Casimir inequalities for a spin-½ Heisenberg strip with three sites and two octagons per cell

Each cell n ∈ ℤ has spins aₙ, bₙ and cₙ of length ½ (ħ = 1), and

H = Σₙ [4 (aₙ·bₙ + bₙ·cₙ₊₁ + cₙ·aₙ₊₂) − aₙ·cₙ].

Bound the ground-state energy per cell, e, in exact rationals by adding angular momenta.

Bounds and percentage ranges are rounded outwards (lower ends down, upper ends up), but a fraction's decimal after ≈ is rounded to the nearest. The gap and percentages come from the printed bounds.

Averaged over n, let x = ⟨aₙ·bₙ + bₙ·cₙ₊₁⟩/2, y = ⟨aₙ·cₙ⟩ and z = ⟨cₙ·aₙ₊₂⟩, so that e = 8x − y + 4z. A block here is two groups of spins, with one coupling inside each and one between them. The pairs in a group of total length A add up to [A(A + 1) − Σs(s + 1)]/2, and groups of lengths A ≥ B have a scalar product in [−B(A + 1), AB]. A block's lowest level, averaged over its images under the lattice's symmetries, is a linear inequality on the means, and a linear program combines these.

Single bonds give x ≥ −3/4, y ≤ 1/4 and z ≥ −3/4, so e ≥ −6 − 1/4 − 3 = −37/4 = −9.25.

Blocks of three spins:
- b₁·(a₁ + c₂) ≥ −½×(1 + 1), so x ≥ −1/2 (the last optimum had −3/4).
- a₃·(c₁ + b₃) ≥ −½×(1 + 1), so x + z ≥ −1 (was −3/2).
Then e = 4x + 4(x + z) − y ≥ −2 − 4 − 1/4 = −25/4 = −6.25. An optimal point is x = −1/2, y = 1/4, z = −1/2. Such blocks of four, five or six gain nothing in x, y and z alone.

Bring in the uncoupled p = ⟨cₙ·aₙ₊₁⟩, q = ⟨aₙ·aₙ₊₁ + cₙ·cₙ₊₁⟩/2 and r = ⟨aₙ·cₙ₊₁⟩, which must cancel in the end:
- (a₁ + b₁ + c₂)² ≥ 3/4 (spin ½ or more) puts its three pairs' sum at or above (3/4 − 3×3/4)/2, so 2x + r ≥ −3/4.
- With c₁ + a₂ of length 0 or 1, −2 a₁·(c₁ + a₂) + c₁·a₂ is at least 0 − 3/4 = −3/4 or −1 + 1/4 = −3/4, so −2y + p − 2q ≥ −3/4.
- With c₁ + c₂ of length 0 or 1, −2 a₁·(c₁ + c₂) + c₁·c₂ is at least 0 − 3/4 = −3/4 or −1 + 1/4 = −3/4, so −2y + q − 2r ≥ −3/4.
- With c₁ + a₃ of length 0 or 1, −2 a₂·(c₁ + a₃) + c₁·a₃ is at least 0 − 3/4 = −3/4 or −1 + 1/4 = −3/4, so z − 2p − 2q ≥ −3/4.
Then e = (41/16)x + (63/16)(x + z) + (3/4)(2x + r) + (1/8)(−2y + p − 2q) + (3/8)(−2y + q − 2r) + (1/16)(z − 2p − 2q) ≥ −41/32 − 63/16 − 9/16 − 3/32 − 9/32 − 3/64 = −397/64 ≈ −6.2031. An optimal point is x = −1/2, y = 13/64, z = −1/2, p = −1/32, q = 5/32, r = 1/4.

All two-group blocks of up to six among nine consecutive spins (ordered a₁, b₁, c₁, a₂, …), with 17 unknowns, give e ≥ −6.1954 from 15 inequalities, a separate certificate that is not printed. The uncoupled p, q and r were picked with hindsight, by trying subsets of the means in this program's certificate.

From above, take products of blocks in which two groups at full length are coupled to their least total spin. The projection theorem gives the moments, and a bond between blocks has their product. Periods of 1, 2 and 3 cells were searched.
- Single spins, repeated every two cells: point a₁, b₂, c₂ up and b₁, c₁, a₂ down. Then x = −1/4, y = −1/4 and z = −1/4, so e ≤ −11/4 = −2.75.
- Pairs, repeated every two cells: couple b₁ with c₂ to a singlet, so that ⟨b₁·c₂⟩ = −3/4; likewise c₁ with a₃; likewise a₂ with b₂. Then x = (2×0 − 2×3/4)/4 = −3/8, y = 0 and z = (−3/4 + 0)/2 = −3/8, so e ≤ −9/2 = −4.5.
- Up to five spins: nothing lower was found.

Numerically, locally translation-invariant density matrices on 11 spins certify e ≥ −5.641 (0.9 s for the best cluster tried), and a matrix-product state of bond dimension 32 certifies e ≤ −5.281 (1 s). The gap between the rational bounds −6.1954 (from all two-group blocks) and −9/2 is 1.70, about 32% of |e| ≈ 5.281. By the numerical bounds, the rational lower bound's own error is 32 to 54% of that gap.

The matrix-product state has x = −0.4387, y = 0.0330, z = −0.4347, p = −0.0049, q = 0.0096 and r = 0.1760 (uncertified). Its excess over −397/64, which includes its own error, is the sum of each inequality's slack times its multiplier:

inequality | slack | multiplier | product
x ≥ −1/2 | 0.0613 | 41/16 | 0.1571
x + z ≥ −1 | 0.1266 | 63/16 | 0.4985
2x + r ≥ −3/4 | 0.0486 | 3/4 | 0.0365
−2y + p − 2q ≥ −3/4 | 0.6599 | 1/8 | 0.0825
−2y + q − 2r ≥ −3/4 | 0.3416 | 3/8 | 0.1281
z − 2p − 2q ≥ −3/4 | 0.3059 | 1/16 | 0.0191

These products, from the rounded means, add up to 0.9218.